Two-dimensional OHe⁹⁺ at a bond length of 1, odd in x: a lower bound from the local energy, built term by term

An electron moves in the xz plane around two fixed nuclei on the z axis: A, of charge 8, at z = −0.5, and B, of charge 2, at z = 0.5. Its distances are a from A and b from B. E is the lowest level that is odd in x. In atomic units, without the constant Coulomb energy between A and B,
  H = −∇²/2 + V, with V = −8/a − 2/b.
A large variational calculation gives E ≈ −16.1917 (computed), and the continuum for this symmetry starts at 0. The task is to prove a lower bound without a basis set.

The configurations are |a − b| ≤ 1 ≤ a + b. Let c = (a² + b² − 1)/(2ab), the cosine of the angle between the directions to A and B. The lowest state is unique and has no nodes beyond those that its symmetry forces, so it is χ times a function of a and b, where χ = x. As ∇²χ = 0, ∇²(χf) = χΔf, where Δf = ∇²f + 2∇χ·∇f/χ. Then
  |∇a|² = 1, |∇b|² = 1, ∇a·∇b = c, Δa = 3/a, Δb = 3/b.

The local energy of φ = χ exp(−S) is
  W = Hφ/φ = V + ΔS/2 − |∇S|²/2.
For any state ψ of this form, integration by parts gives ⟨ψ|H − W|ψ⟩ = ∫|∇ψ − ψ∇φ/φ|²/2 ≥ 0, so E ≥ inf W (Barta's inequality). Here S must be finite inside the region. It may have cusps, but no kink across a line, which would add a delta function to W. W is concave in the coefficients of S, so optimizing them is a convex problem with one constraint for each configuration, and only a few constraints are active. Adding a multiple of f to S changes W at the rate Δf/2 − ∇S·∇f. It can raise the best bound by at most its coefficient times the sum of these rates, weighted by the active constraints' Lagrange multipliers. Limits are for ε → 0⁺. Where W diverges, the constraint is that its leading coefficient is not negative, and the rates are those of that coefficient. The rates use the printed coefficients. Multipliers and optimized values are only computed. The multipliers add up to 1, apart from those where W diverges, and negligible ones are left out. “Proved” means that W ≥ the bound, with its denominators cleared, was verified rigorously for all configurations by Bernstein subdivision. Proved bounds are rounded down, and the gaps and their percentages come from the bounds and E as printed.

Start with S = αa + βb, for which
  W = (3α − 16)/(2a) + (3β − 4)/(2b) − α²/2 − β²/2 − αβc.
With β = 1.34 and α = 5.34, E ≥ −22.4 is proved, which leaves a gap of 6.2 to the computed E.
At the optimum, the active constraints are:
  (1) a = 0.5, b = 1.5 (on the axis, on the side of A): W = −α²/2 − αβ − β²/2 + 3α + β − 52/3, multiplier 1
  (2) a = 1 + ε, b = ε (at B): εW → 3β/2 − 2, multiplier 3.8
  (3) a = ε, b = 1 + ε (at A): εW → 3α/2 − 8, multiplier 2.4
Constraint (1) lies on a = b − 1, where
  W = (3β − 4)/(2b) − (α + β)²/2 + (3α − 16)/(2(b − 1)).

Each new term comes from a scan of simple ones, with constants sized from the variational wave function. Every candidate in turn is added, with all the coefficients roughly optimized, and one is picked by how much of the gap it closes, with a penalty for a long Δf. The other candidates shown are sampled afterwards, favouring those that gain, but leaving out any that beat it or nearly tie. Pairs of the candidates shown are tried too, though some may be skipped. A pair is kept only if it looks clearly better than those tried that include the term picked and have no tiny coefficient. The search also tries dropping a term that it added earlier, or changing any constant in it. These tries are reported only when they are adopted.

Round 1. About 60 candidates are tried for a term γf, including these:
  f = a², Δf = 8. It makes ε²W → −2γ² at a = 1/ε + 1, b = 1/ε, so γ = 0.
  f = ln(1.5 − a + b), Δf = −3/(a(1.5 − a + b)) + 3/(b(1.5 − a + b)) + 2(c − 1)/(1.5 − a + b)².
  f = (a − b)⁴, Δf = 12(a − b)³/a − 12(a − b)³/b + 24(1 − c)(a − b)².
  f = ab/(a + b), Δf = −(2ab − 3a⁴ − 3a³b − 3ab³ − 3b⁴)/(ab(a + b)³).
With all the coefficients optimized again:
  f | rates at (1), (2), (3) | weighted sum | best γ | bound
  ln(1.5 − a + b) | −0.8, 3, −0.6 | 9.2 | 0.88 | −16.28
  (a − b)⁴ | −8, −6, −6 | −45 | −0.18 | −17.14
  ab/(a + b) | −2.6, 1.5, 1.5 | 6.7 | 1.8 | −17.13
Keep ln(1.5 − a + b), so that S = αa + βb + γ ln(1.5 − a + b).
With γ = 0.89, β = −0.26 and α = 5.72, E ≥ −16.284 is proved, which leaves a gap of 0.092.
At the optimum, the active constraints are:
  (1) a = 0.275, b = 1.037 (on the side of A): multiplier 0.97
  (2) a = 1.04, b = 0.26 (on the side of B): multiplier 0.03

Round 2. About 55 candidates are tried for a term δf, including these:
  f = ln(5 + a² + b²), Δf = 4(21 + 2a² + 2b²)/(5 + a² + b²)².
  f = ln(0.5 + a + b), Δf = 3/(a(0.5 + a + b)) + 3/(b(0.5 + a + b)) − 2(1 + c)/(0.5 + a + b)².
  f = a²/(1 + a), Δf = 8/(1 + a) − 7a/(1 + a)² + 2a²/(1 + a)³.
  f = b/(0.3 + a), Δf = 3/(b(0.3 + a)) − 3b/(a(0.3 + a)²) − 2c/(0.3 + a)² + 2b/(0.3 + a)³.
  f = ab/(0.5 + a + b), Δf = 3a/(b(0.5 + a + b)) + 3b/(a(0.5 + a + b)) + 2c/(0.5 + a + b) − a(5 + 2c)/(0.5 + a + b)² − b(5 + 2c)/(0.5 + a + b)² + 4ab(1 + c)/(0.5 + a + b)³.
With all the coefficients optimized again:
  f | rates at (1), (2) | weighted sum | best δ | bound
  ln(5 + a² + b²) | 0.23, −0.56 | 0.21 | 0.39 | −16.211
  ln(0.5 + a + b) | −0.39, −0.26 | −0.39 | −0.17 | −16.219
  a²/(1 + a) | 0.52, −2.4 | 0.43 | 0.077 | −16.253
  b/(0.3 + a) | 4.2, 3.1 | 4.2 | 0.0036 | −16.269
  ab/(0.5 + a + b) | −0.20, 1.3 | −0.16 | −0.15 | −16.262
Keep ln(5 + a² + b²), so that S = αa + βb + γ ln(1.5 − a + b) + δ ln(5 + a² + b²).
With δ = 0.39, γ = 1.06, β = −0.47 and α = 5.758, E ≥ −16.2113 is proved, which leaves a gap of 0.020.
At the optimum, the active constraints are:
  (1) a = 0.462, b = 0.996 (on the side of A): multiplier 0.9
  (2) a = 0.06, b = 1.03 (on the side of A): multiplier 0.1

Round 3. About 50 candidates are tried for a term ηf, including these:
  f = a². It makes ε²W → −2η² at a = 1/ε + 1, b = 1/ε, so η = 0.
  f = ln(a² + b²), Δf = 4(1 + 2a² + 2b²)/(a² + b²)².
  f = a/(a + b), Δf = 3/(a(a + b)) − (5 + 2c)/(a + b)² − 3a/(b(a + b)²) + 4a(1 + c)/(a + b)³.
  f = ln(0.3 + b²), Δf = 8/(0.3 + b²) − 4b²/(0.3 + b²)².
  f = ln(0.5 + a²), Δf = 8/(0.5 + a²) − 4a²/(0.5 + a²)².
  f = ab/(1 + ab), Δf = −(1 − 4a² − ab − 4b²)/(ab(1 + ab)³).
  f = ln(0.5 + a² + b²), Δf = 16(3 + 2a² + 2b²)/(1 + 2a² + 2b²)².
With all the coefficients optimized again:
  f | rates at (1), (2) | weighted sum | best η | bound
  ln(a² + b²) | −1.6, −0.65 | −1.5 | −0.0099 | −16.2016
  a/(a + b) | −1.2, 16 | 0.52 | 0.024 | −16.2051
  ln(0.3 + b²) | −0.19, −2.6 | −0.43 | −0.044 | −16.1973
  ln(0.5 + a²) | −2.1, 6.6 | −1.2 | −0.0043 | −16.2075
  ab/(1 + ab) | −1.3, 17 | 0.53 | 0.048 | −16.2046
  ln(0.5 + a² + b²) | −0.76, −0.0096 | −0.68 | −0.023 | −16.2030
Keep ln(0.3 + b²), so that S = αa + βb + γ ln(1.5 − a + b) + δ ln(5 + a² + b²) + η ln(0.3 + b²).
With η = −0.044, δ = 0.35, γ = 1.036, β = −0.37594 and α = 5.7505, E ≥ −16.1975 is proved, which leaves a gap of 0.0058.
At the optimum, the active constraints are:
  (1) a = 0.261, b = 1.017 (on the side of A): multiplier 0.44
  (2) a = 0.4, b = 0.76 (on the side of A): multiplier 0.23
  (3) a = 0.75, b = 1.36 (on the side of A): multiplier 0.22
  (4) a = 0.11, b = 1.11 (on the axis, on the side of A): multiplier 0.11

Round 4. About 40 candidates are tried for a term ζf, including these:
  f = ab/(a + b).
  f = 1/(a + b), Δf = −3/(a(a + b)²) − 3/(b(a + b)²) + 4(1 + c)/(a + b)³.
  f = (a − b)⁴.
  f = ab/(2 + a + b), Δf = 3a/(b(2 + a + b)) + 3b/(a(2 + a + b)) + 2c/(2 + a + b) − a(5 + 2c)/(2 + a + b)² − b(5 + 2c)/(2 + a + b)² + 4ab(1 + c)/(2 + a + b)³.
  f = (a − b)⁶, Δf = 18(a − b)⁵/a − 18(a − b)⁵/b + 60(1 − c)(a − b)⁴.
  f = a/(0.3 + b), Δf = 3/(a(0.3 + b)) − 3a/(b(0.3 + b)²) − 2c/(0.3 + b)² + 2a/(0.3 + b)³.
  f = ln(2 + a − b), Δf = 3/(a(2 + a − b)) − 3/(b(2 + a − b)) + 2(c − 1)/(2 + a − b)².
With all the coefficients optimized again:
  f | rates at (1), (2), (3), (4) | weighted sum | best ζ | bound
  ab/(a + b) | −0.212, −0.764, −1.89, 6.19 | −0.0039 | no gain (meaning under about 1% of what is left to gain)
  1/(a + b) | 0.70, −1.2, 1.8, −0.55 | 0.37 | 0.0068 | −16.1960
  (a − b)⁴ | 5.4, 3.2, 2.0, −49 | −1.8 | −0.000073 | −16.1972
  ab/(2 + a + b) | 0.0666, −0.0990, −1.27, 2.72 | 0.026 | 0.0077 | −16.1971
  (a − b)⁶ | 7.8, 0.92, 1.6, −74 | −4.1 | −0.000026 | −16.1972
  a/(0.3 + b) | 0.259, −2.05, −1.42, 5.57 | −0.057 | −0.0058 | −16.1971
  ln(2 + a − b) | −0.453, −3.85, −0.653, 12.3 | 0.12 | 0.0011 | −16.1972
Keep 1/(a + b), so that S = αa + βb + γ ln(1.5 − a + b) + δ ln(5 + a² + b²) + η ln(0.3 + b²) + ζ/(a + b).
With ζ = 0.007, η = −0.043, δ = 0.32, γ = 1.02, β = −0.356 and α = 5.74903, E ≥ −16.1962 is proved, which leaves a gap of 0.0045.

So far, S = 5.74903a − 0.356b + 1.02 ln(1.5 − a + b) + 0.32 ln(5 + a² + b²) − 0.043 ln(0.3 + b²) + 0.007/(a + b)
gives E ≥ −16.1962. The gap is 0.072% of the first one, and 0.028% of the binding energy. Optimized, all the terms give −16.1960, and leaving out one that was added earlier would give:
  without ln(1.5 − a + b): −18.3
  without ln(5 + a² + b²): −16.227
  without ln(0.3 + b²): −16.2087

The search went further. Those steps are left out, as each gained little or was not proved, but they did lead to a better bound. The best one proved is E ≥ −16.1948, which leaves a gap of 0.0031, and comes from
  S = 5.75494a − 0.33515b + 1.026 ln(1.5 − a + b) + 0.29 ln(5 + a² + b²) − 0.056 ln(0.3 + b²) + 0.01/(a + b) + 0.004 ln(a² + b²) − 0.0004(a − b)³.